The binding threshold of a well with an algebraic tail in three dimensions

(a) A particle in three dimensions has H = −∇² + V with V = gP and P = −1/(1 + r²)³ + 1/(1 + r²)⁴ (ħ²/2m = 1). Enclose the coupling g* > 0 above which it has a negative level.
(b) Enclose the coupling g* > 0 above which it has a negative level with angular momentum ℓ = 2. The rest is as in (a).
(c) Enclose the coupling g* > 0 above which it has a negative level with angular momentum ℓ = 3. The rest is as in (a).

Bounds are rounded outwards (lower ones down, upper ones up). Gaps and percentages come from the rounded numbers as printed.

(a) A lowest bound state would be nodeless, and so lie among radial states. Here ∇²ψ = ψ″ + 2ψ′/r, with weight r². Put y = 1/(1 + r²) ∈ (0, 1], so that y′ = −2ry², r² = 1/y − 1 and P = y⁴ − y³. For real W(r), integrating ‖ψ′ + Wψ‖² by parts gives H = A†A + U, with A = d/dr + W and U = V + div W − W², where div W = W′ + 2W/r. As A†A ≥ 0, H ≥ inf U, and a number lies under U if the difference can be written with no negative term. If U ≥ 0 at some g, nothing binds there or at any smaller g.

At g = 11, W = ry has
  div W = y + 2y² and W² = y − y²
  U = 3y² − 11y³ + 11y⁴ = 11y²(y − 1/2)² + y²/4 ≥ 0
so g* ≥ 11.

At g = 31/2, W = r(y + 7y²/8 − 7y³/4) has
  div W = y + 9y²/8 + 35y³/4 − 21y⁴/2 and W² = y + 3y²/4 − 287y³/64 − 21y⁴/64 + 49y⁵/8 − 49y⁶/16
  U = 3y²/8 − 145y³/64 + 341y⁴/64 − 49y⁵/8 + 49y⁶/16 = y²(y − 1/2)²[(49/16)(y − 1/2)² + 47/64] ≥ 0
so g* ≥ 31/2.

Take ψ = (1 − 2y/3)φ with φ = y. Averaging over the normalized φ², ⟨yⁿ⁺¹⟩/⟨yⁿ⟩ = (2n + 1)/(2(n + 2)), so ⟨y⟩ = 1/4, ⟨y²⟩ = 1/8, ⟨y³⟩ = 5/64, ⟨y⁴⟩ = 7/128, ⟨y⁵⟩ = 21/512 and ⟨y⁶⟩ = 33/1024. Then
  kinetic = ⟨4y − 44y²/3 + 160y³/9 − 64y⁴/9⟩ = 1 − 11/6 + 25/18 − 7/18 = 1/6
  potential/g = ⟨−y³ + 7y⁴/3 − 16y⁵/9 + 4y⁶/9⟩ = −5/64 + 49/384 − 7/96 + 11/768 = −7/768
so it binds once g > (1/6)/(7/768) = 128/7, and g* ≤ 128/7 < 18.29.

So 15.50 ≤ g* ≤ 18.29, a gap of 18% of g* itself. Numerically (uncertified) g* ≈ 15.842. On the same scale the lower bounds 11.00 and 15.50 miss it by 31% and 2.2%, and the upper by 15%.

(b) Writing ψ = r²Yf(r), with Y a spherical harmonic, makes f a radial function in 7 dimensions, with ∇²f = f″ + 6f′/r and weight r⁶. For real W(r), integrating ‖f′ + Wf‖² by parts gives H = A†A + U, with A = d/dr + W and U = V + div W − W², where div W = W′ + 6W/r.

At g = 131, W = 5ry has
  div W = 25y + 10y² and W² = 25y − 25y²
  U = 35y² − 131y³ + 131y⁴ = 131y²(y − 1/2)² + 9y²/4 ≥ 0
so g* ≥ 131.

At g = 154, W = r(5y + 4y² − 8y³) has
  div W = 25y + 22y² + 8y³ − 48y⁴ and W² = 25y + 15y² − 104y³ + 128y⁵ − 64y⁶
  U = 7y² − 42y³ + 106y⁴ − 128y⁵ + 64y⁶ = y²(y − 1/2)²[64(y − 1/2)² + 10] + y²/2 ≥ 0
so g* ≥ 154.

Take f = φ = y³. Averaging over the normalized φ², ⟨yⁿ⁺¹⟩/⟨yⁿ⟩ = (2n + 5)/(2(n + 6)), so ⟨y⟩ = 5/12, ⟨y²⟩ = 5/24, ⟨y³⟩ = 15/128 and ⟨y⁴⟩ = 55/768. Then
  kinetic = ⟨36y − 36y²⟩ = 15 − 15/2 = 15/2
  potential/g = ⟨−y³ + y⁴⟩ = −15/128 + 55/768 = −35/768
so it binds once g > (15/2)/(35/768) = 1152/7, and g* ≤ 1152/7 < 164.6.

So 154.0 ≤ g* ≤ 164.6, a gap of 6.7% of g* itself. Numerically (uncertified) g* ≈ 157.89. On the same scale the lower bounds 131.0 and 154.0 miss it by 17% and 2.5%, and the upper by 4.2%.

(c) Writing ψ = r³Yf(r), with Y a spherical harmonic, makes f a radial function in 9 dimensions, with ∇²f = f″ + 8f′/r and weight r⁸. For real W(r), integrating ‖f′ + Wf‖² by parts gives H = A†A + U, with A = d/dr + W and U = V + div W − W², where div W = W′ + 8W/r.

At g = 230, W = 6ry has
  div W = 42y + 12y² and W² = 36y − 36y²
  U = 6y + 48y² − 230y³ + 230y⁴ = y(y − 11/20)²(19 + 230y) + 4y(y − 27/320)² + 1147y/5120 ≥ 0
so g* ≥ 230.

At g = 269, W = r(6y + 8y² − 13y³) has
  div W = 42y + 52y² − 7y³ − 78y⁴ and W² = 36y + 60y² − 188y³ − 116y⁴ + 377y⁵ − 169y⁶
  U = 6y − 8y² − 88y³ + 307y⁴ − 377y⁵ + 169y⁶ = y(y − 1/2)²[169y(y − 8/13)² + (1463/96 − 29y/4)] + (529/96)y(y − 29/46)² ≥ 0
so g* ≥ 269.

Take f = φ = y⁴. Averaging over the normalized φ², ⟨yⁿ⁺¹⟩/⟨yⁿ⟩ = (2n + 7)/(2(n + 8)), so ⟨y⟩ = 7/16, ⟨y²⟩ = 7/32, ⟨y³⟩ = 77/640 and ⟨y⁴⟩ = 91/1280. Then
  kinetic = ⟨64y − 64y²⟩ = 28 − 14 = 14
  potential/g = ⟨−y³ + y⁴⟩ = −77/640 + 91/1280 = −63/1280
so it binds once g > 14/(63/1280) = 2560/9, and g* ≤ 2560/9 < 284.5.

So 269.0 ≤ g* ≤ 284.5, a gap of 5.6% of g* itself. Numerically (uncertified) g* ≈ 276.67. On the same scale the lower bounds 230.0 and 269.0 miss it by 17% and 2.8%, and the upper by 2.8%.